Spin conditions in density-matrix bounds: MgSe, (6e, 7o)

The bond length is set to 2.49 Å. H is the Coulomb Hamiltonian of 6 electrons in the 7 natural orbitals of a CASSCF/cc-pVDZ solution, averaged equally over ³B₂ and ¹B₂, with 20 inner orbitals (11 a₁, 1 a₂, 4 b₁, 4 b₂) kept full. This finite model is defined by its integrals in double precision, and its lower bounds say nothing about the continuum.

Orbitals (C2v labels; main atomic weights; outer means beyond the valence shells):
1 (b₁): Se 4pπ
2 (a₁): σ on Se; Se 4p 74%, Se 4s 16%
3 (a₁): σ on Mg; Mg 3s 72%, Mg 3p 20%
4 (b₂): Se 4pπ
5 (a₁): outer σ
6 (b₁), 7 (b₂): outer Se dπ

The determinant Φ with occupations |2211000⟩ and unpaired spins up lies at −2599.4443 hartree. E is H's lowest triplet eigenvalue, in millihartree (mEh) from there, and −E will be called the correlation energy. How much does each way of imposing the spin tighten the lower bound, and can the bounds order the triplet and the singlet of this H?

Energy bounds are rounded outwards (lower ones down, upper ones up). The gaps and percentages that follow come from the printed numbers.

⟨H⟩ is linear in the one- and two-electron density matrices (the moments), so its minimum under conditions that every state obeys is a lower bound, here certified in interval arithmetic. The minimizing moments are called the optimum. With annihilators a, occupations n = a†a and their total N, ⟨B†B⟩ ≥ 0 for any linear combination B of monomials aa (D), a†a† (Q) or a†a (G). For aaa (T1) or a†aa (T2), the three-electron terms cancel in ⟨B†B + BB†⟩ ≥ 0. T2′ is ⟨B†B + CC†⟩ ≥ 0, where C is of type a†aa and B adds single annihilators to it.

Full CI (150 ³B₂ functions) gives a state Ψ with the leading weights |2211000⟩ 0.976, |1111110⟩ 0.0055, |2011200⟩ 0.0034, |2110101⟩ 0.0024, |0211020⟩ 0.0023, |2011002⟩ 0.0021 and occupations 1.986, 1.971, 1.001, 0.997, 0.018, 0.017, 0.010. Another triplet lies only about 3.6 mEh higher, so an optimum may resemble a mixture of states more than Ψ. Ψ proves E ≤ −33.776 and is numerically exact, so a lower bound's gap to that is its own slack. The lowest singlet (¹B₂, led by |2211000⟩ 0.976, |1111110⟩ 0.0055) is at most −30.187, the lowest quintet (⁵A₂, led by |1211100⟩ 0.957, |1112001⟩ 0.015) is at most 438.4 and the lowest septet (⁷B₂, led by |1111110⟩ 0.998, |1110111⟩ 0.0018) is at most 899.8.

With only ⟨X(N − 6)⟩ = 0, for X = 1 or a†a, every spin is admitted. ⟨X(S_z − 1)⟩ = 0 admits every S ≥ 1. ⟨S²⟩ = 2 on spin-averaged moments admits mixtures, such as 5/6 singlet and 1/6 septet (5/6×0 + 1/6×12 = 2). Those trial states give 5/6×(−30.187) + 1/6×899.8 ≈ 124.8, which is above E, so this mixture does no harm. One can also fix ⟨S²⟩ together with any S_z of the triplet. In the top component, S_z = 1, which is Ψ's and has 4 ↑ and 2 ↓ electrons, ⟨S₋S₊⟩ = 2 − 1×2 = 0, so ⟨XS₊⟩ = 0 as well.

Lower bounds on E, with gaps over the correlation energy (– was not run):
imposed | moments | DQG | DQG+T1 | DQG+T1+T2′ | seconds | ⟨S²⟩ at DQG
no spin | 209 | −43.92 (30%) | −41.03 (21%) | −34.140 (1.1%) | 0.06/0.2/0.7 | 1.86
S², averaged | 209 | −43.49 (29%) | −39.80 (18%) | −34.136 (1.1%) | 0.05/0.1/0.6 | 2.00
S_z = 1 alone | 503 | −36.87 (9.2%) | −34.684 (2.7%) | – | 0.2/0.4 | 2.01
S², S_z = 0 | 503 | −43.07 (28%) | −38.98 (15%) | – | 0.2/0.4 | 2.00
S², S_z = 1, S₊ | 503 | −36.70 (8.7%) | −34.664 (2.6%) | −33.820 (0.13%) | 0.2/0.4/2.8 | 2.00

The top component closes 70% of the averaged DQG gap. In a true triplet, the projection theorem gives that component's n↑, n↓ = n/2 ± 1/2 ⟨s·S⟩ for an orbital with occupation n and spin s. At the DQG optima (uncertified):
orbital | n↑, n↓ in Ψ | top component | averaged n | averaged ⟨s·S⟩ | implied n↑, n↓
1 | 0.993, 0.993 | 0.992, 0.828 | 1.789 | 0.200 | 0.995, 0.795
2 | 0.987, 0.985 | 0.987, 0.983 | 1.959 | 0.002 | 0.981, 0.979
3 | 0.999, 0.002 | 0.998, 0.003 | 0.996 | 0.987 | 0.992, 0.005
4 | 0.995, 0.002 | 0.993, 0.165 | 1.196 | 0.811 | 1.004, 0.193
5 | 0.009, 0.008 | 0.012, 0.009 | 0.022 | 0.000 | 0.011, 0.011
6 | 0.008, 0.009 | 0.010, 0.008 | 0.022 | −0.002 | 0.010, 0.012
7 | 0.008, 0.002 | 0.009, 0.004 | 0.016 | 0.002 | 0.009, 0.007
No triplet has n₄↑ = 1.004.

With S_z = 1 alone, the DQG optimum breaks ⟨XS₊⟩ = 0 for X = a†₁↓a₁↑.
term of XS₊ | Ψ | that optimum
n₁↓ − n₁↑n₁↓ | 0.004 | 0.006
a†₁↓a†₂↑a₂↓a₁↑ | 0.000 | 0.002
a†₁↓a†₃↑a₃↓a₁↑ | 0.000 | 0.000
a†₁↓a†₄↑a₄↓a₁↑ | 0.000 | 0.002
a†₁↓a†₅↑a₅↓a₁↑ | −0.001 | −0.001
a†₁↓a†₆↑a₆↓a₁↑ | −0.004 | −0.003
a†₁↓a†₇↑a₇↓a₁↑ | 0.000 | 0.001
sum | −0.001 (0 before rounding) | 0.007

Even in the top component, the DQG optimum violates T1, for example on orbitals 1 [Se 4pπ], 2 [σ on Se], 5 [outer σ] and 6 [outer Se dπ]. Take B₁ = a₅↑a₂↓a₁↑ and B₂ = a₆↑a₁↓a₁↑ (braces are anticommutators).
rounded mean of | Ψ | DQG
{B₁†, B₁} = n₁↑n₂↓n₅↑ + (1−n₁↑)(1−n₂↓)(1−n₅↑) = 1 − n₁↑ − n₂↓ − n₅↑ + n₁↑n₂↓ + n₁↑n₅↑ + n₂↓n₅↑ | 0.0037 | 0.0020
{B₂†, B₂} = n₁↑n₁↓n₆↑ + (1−n₁↑)(1−n₁↓)(1−n₆↑) | 0.0028 | −0.0001
{B₁†, B₂} = [n₁↑ + (1−n₁↑)]a†₂↓a†₅↑a₆↑a₁↓ = a†₂↓a†₅↑a₆↑a₁↓ | −0.0024 | −0.0024
The last column's −0.0001 for B₂ is already impossible, and the cross term makes it worse. For B = B₁ + B₂, ⟨B†B + BB†⟩ = 0.0020 − 0.0001 − 2×0.0024 = −0.0029, against 0.0017 in Ψ. Alone, this 2×2 block gives E ≥ −36.64, closing 2.1% of the gap.

There too, the DQG optimum violates T2, for example on orbitals 2 [σ on Se], 4 [Se 4pπ] and 7 [outer Se dπ]. Take B₁ = a†₇↓a₄↑a₂↑, B₂ = a†₄↓a₄↑a₂↑ and B₃ = a†₂↓a₇↑a₄↑.
rounded mean of | Ψ | DQG
{B₁†, B₁} = n₂↑n₄↑(1−n₇↓) + (1−n₂↑)(1−n₄↑)n₇↓ = n₇↓ + n₂↑n₄↑ − n₂↑n₇↓ − n₄↑n₇↓ | 0.9831 | 0.9834
{B₂†, B₂} = n₂↑n₄↑(1−n₄↓) + (1−n₂↑)(1−n₄↑)n₄↓ | 0.9831 | 0.8220
{B₃†, B₃} = (1−n₂↓)n₄↑n₇↑ + n₂↓(1−n₄↑)(1−n₇↑) | 0.0038 | 0.0025
{B₁†, B₂} = −[n₂↑n₄↑ − (1−n₂↑)(1−n₄↑)]a†₄↓a₇↓ = (1 − n₂↑ − n₄↑)a†₄↓a₇↓ | 0.0001 | −0.0026
{B₁†, B₃} = [n₄↑ + (1−n₄↑)]a†₂↑a†₂↓a₇↓a₇↑ = a†₂↑a†₂↓a₇↓a₇↑ | −0.0453 | −0.0499
{B₂†, B₃} = −[n₄↑ + (1−n₄↑)]a†₂↑a†₂↓a₇↑a₄↓ = −a†₂↑a†₂↓a₇↑a₄↓ | 0.0372 | 0.0352
For B = B₁ − B₂ + 16B₃, the last column gives ⟨B†B + BB†⟩ = 0.9834 + 0.8220 + 256×0.0025 + 2×0.0026 − 32×0.0499 − 32×0.0352 = −0.2726, against 0.2988 in Ψ. Alone, this 3×3 block gives E ≥ −36.64, closing 2.1% of the gap.

With averaged moments, the DQG optimum violates T1, for example on orbitals 4 [Se 4pπ] and 7 [outer Se dπ]. For B = a₇↑a₄↓a₄↑, {B†, B} = n₄↑n₄↓n₇↑ + (1−n₄↑)(1−n₄↓)(1−n₇↑) = 1 − n₄↑ − n₄↓ − n₇↑ + n₄↑n₄↓ + n₄↑n₇↑ + n₄↓n₇↑ has the mean 0.003 in the averaged Ψ, but −0.005 in that optimum.

The singlet is bounded with averaged moments and ⟨S²⟩ = 0. With the top component's bounds and the two trial energies, that encloses its height above the triplet.
conditions | singlet ≥ | at least | at most
DQG | −39.01 | −39.01 − (−33.776) = −5.234 | −30.187 − (−36.70) = 6.513
DQG+T1 | −35.56 | −35.56 − (−33.776) = −1.784 | −30.187 − (−34.664) = 4.477
DQG+T1+T2′ | −30.452 | −30.452 − (−33.776) = 3.324 | −30.187 − (−33.820) = 3.633
DQG+T1+T2′ proves that the triplet is the lower of the two in these orbitals, and the last rung pins the splitting to a width of 0.309, or 8.6% of the trial energies' difference.